Free energy of a mixed-spin Heisenberg cluster of five sites

Quantum spins a, b, c, d of size 1 and e of size 5/2 have H = ΣJ S·S′ = a·e + b·e + c·e + d·e + 3 (b·c + b·d + c·d). With ħ and Boltzmann's constant 1, bound F = −T ln Z at T = 5.

Bounds are rounded outwards (lower ones down, upper ones up), and the gaps between them come from the printed numbers.

There are 3⁴ × 6 = 486 states. With X = S(S + 1) = 2 and 35/4, the means mₙ of Hⁿ over them are m₁ = 0, m₂ = ΣJ²XX′/3 = (4×2×(35/4) + 3×9×2²)/3 = 178/3 and, with four triangles, bcd, bce, bde and cde, m₃ = (2/3)ΣΠ(JX) − ΣJ³XX′/6 = (2/3)(216 + 3×105) − 394/6 = 865/3. Exact integer traces give the next ones as 19417/2, 1270825/12, 172008887/72, 5101246745/144.

Adding angular momenta, e·(a + b + c + d) ≥ −25/2 and 3 (b·c + b·d + c·d) ≥ −9, so H ≥ −43/2. Parallel spins give the ceiling 19.

Z/486 is the mean over the spectrum of φ(x) = exp(−(1/5)x), whose derivatives alternate in sign. A Gauss, Radau or Lobatto rule replaces the spectrum by a few weighted nodes with the same first K moments. It fixes none, one or both of those two ends as nodes, and the others are the roots of an orthogonal polynomial. By Hermite's remainder it overestimates Z if it has a node at −43/2, and otherwise underestimates it.
K = 2: Radau gives (712/6259) φ(−43/2) + 0.88624 φ(356/129) ≈ 8.38381 + 0.51033, so F ≥ −41.859.
   Radau gives 0.8588 φ(−178/57) + (178/1261) φ(19) ≈ 1.604 + 0.003, so F ≤ −33.302.
K = 3: Lobatto gives 0.043375 φ(−43/2) + 0.8515 φ(−524/419) + 0.1051 φ(19) ≈ 3.1967 + 1.0935 + 0.0024, so F ≥ −38.216.
   Gauss, from the roots of 534x² − 2595x − 31684, gives 0.6504 φ(−5.647) + 0.3496 φ(10.51) ≈ 2.012 + 0.043, so F ≤ −34.532.
K = 4: Radau, from the roots of 108380x² − 897183x − 5408068, gives 0.015981 φ(−43/2) + 0.7198 φ(−4.048) + 0.26426 φ(12.326) ≈ 1.1778 + 1.6174 + 0.0225, so F ≥ −36.111.
   Radau, from the roots of 44714x² + 110133x − 1630552, gives 0.470374 φ(−7.3946) + 0.468045 φ(4.9315) + 0.0615813 φ(19) ≈ 2.064 + 0.175 + 0.001, so F ≤ −34.963.
K = 5: Lobatto, from the roots of x² − 0.36792x − 40.007, gives 0.0057805 φ(−43/2) + 0.55466 φ(−6.1438) + 0.3859 φ(6.512) + 0.05363 φ(19) ≈ 0.4260 + 1.8953 + 0.1049 + 0.0012, so F ≥ −35.366.
   Gauss, from the roots of x³ − 8.6936x² − 121.38x + 227.49, gives 0.3464 φ(−8.569) + 0.5198 φ(1.707) + 0.1338 φ(15.56) ≈ 1.923 + 0.369 + 0.006, so F ≤ −35.091.
K = 6: Radau, from the roots of x³ − 12.08x² − 93.33x + 396.6, gives 0.002437 φ(−43/2) + 0.4311 φ(−7.481) + 0.4565 φ(3.250) + 0.1100 φ(16.31) ≈ 0.180 + 1.925 + 0.238 + 0.004, so F ≥ −35.197.
   Radau, from the roots of x³ + 0.77556x² − 98.056x − 117.82, gives 0.23700 φ(−9.6621) + 0.5119 φ(−1.208) + 0.2091 φ(10.09) + 0.04198 φ(19) ≈ 1.6368 + 0.6518 + 0.0278 + 0.0009, so F ≤ −35.133.

Twenty traces took 0.08 s. Gaps are relative to −T ln 486 − F, which is 4.21 at the last row's midpoint, and K = 11 is skipped.
K | F ≥ | F ≤ | gap
6 | −35.197 | −35.133 | 1.5%
7 | −35.153 | −35.141 | 0.29%
8 | −35.1455 | −35.1434 | 0.050%
9 | −35.14399 | −35.14370 | 0.0069%
10 | −35.143812 | −35.143766 | 0.0011%
12 | −35.14377398 | −35.14377331 | 1.6×10⁻⁵%
For the lower bound at K = 6, the bond-by-bond floor −32 gives −35.284, and the floor −13.01 from a certified diagonalization gives −35.157.

The susceptibility has χT = tr M²e^(−H/T)/Z, with M = ΣSᶻ. The same rules bound that trace, on the spectrum weighted by M², and it is divided by the opposite bound on Z. The mean of M² over all states is ΣX/3 = 67/12, that of M²H is (2/9)ΣJXX′ = 212/9, and higher powers of H give 8423/18, 211223/36, 22831631/216, 744521141/432. With K = 12:
T | F ≥ | F ≤ | χT ≥ | χT ≤
20 | −125.086 | −125.085 | 4.569 | 4.570
10 | −64.355 | −64.354 | 3.835 | 3.836
5 | −35.144 | −35.143 | 2.877 | 2.878
5/2 | −21.869 | −21.867 | 1.852 | 1.854
5/4 | −16.61 | −16.40 | 0.86 | 1.45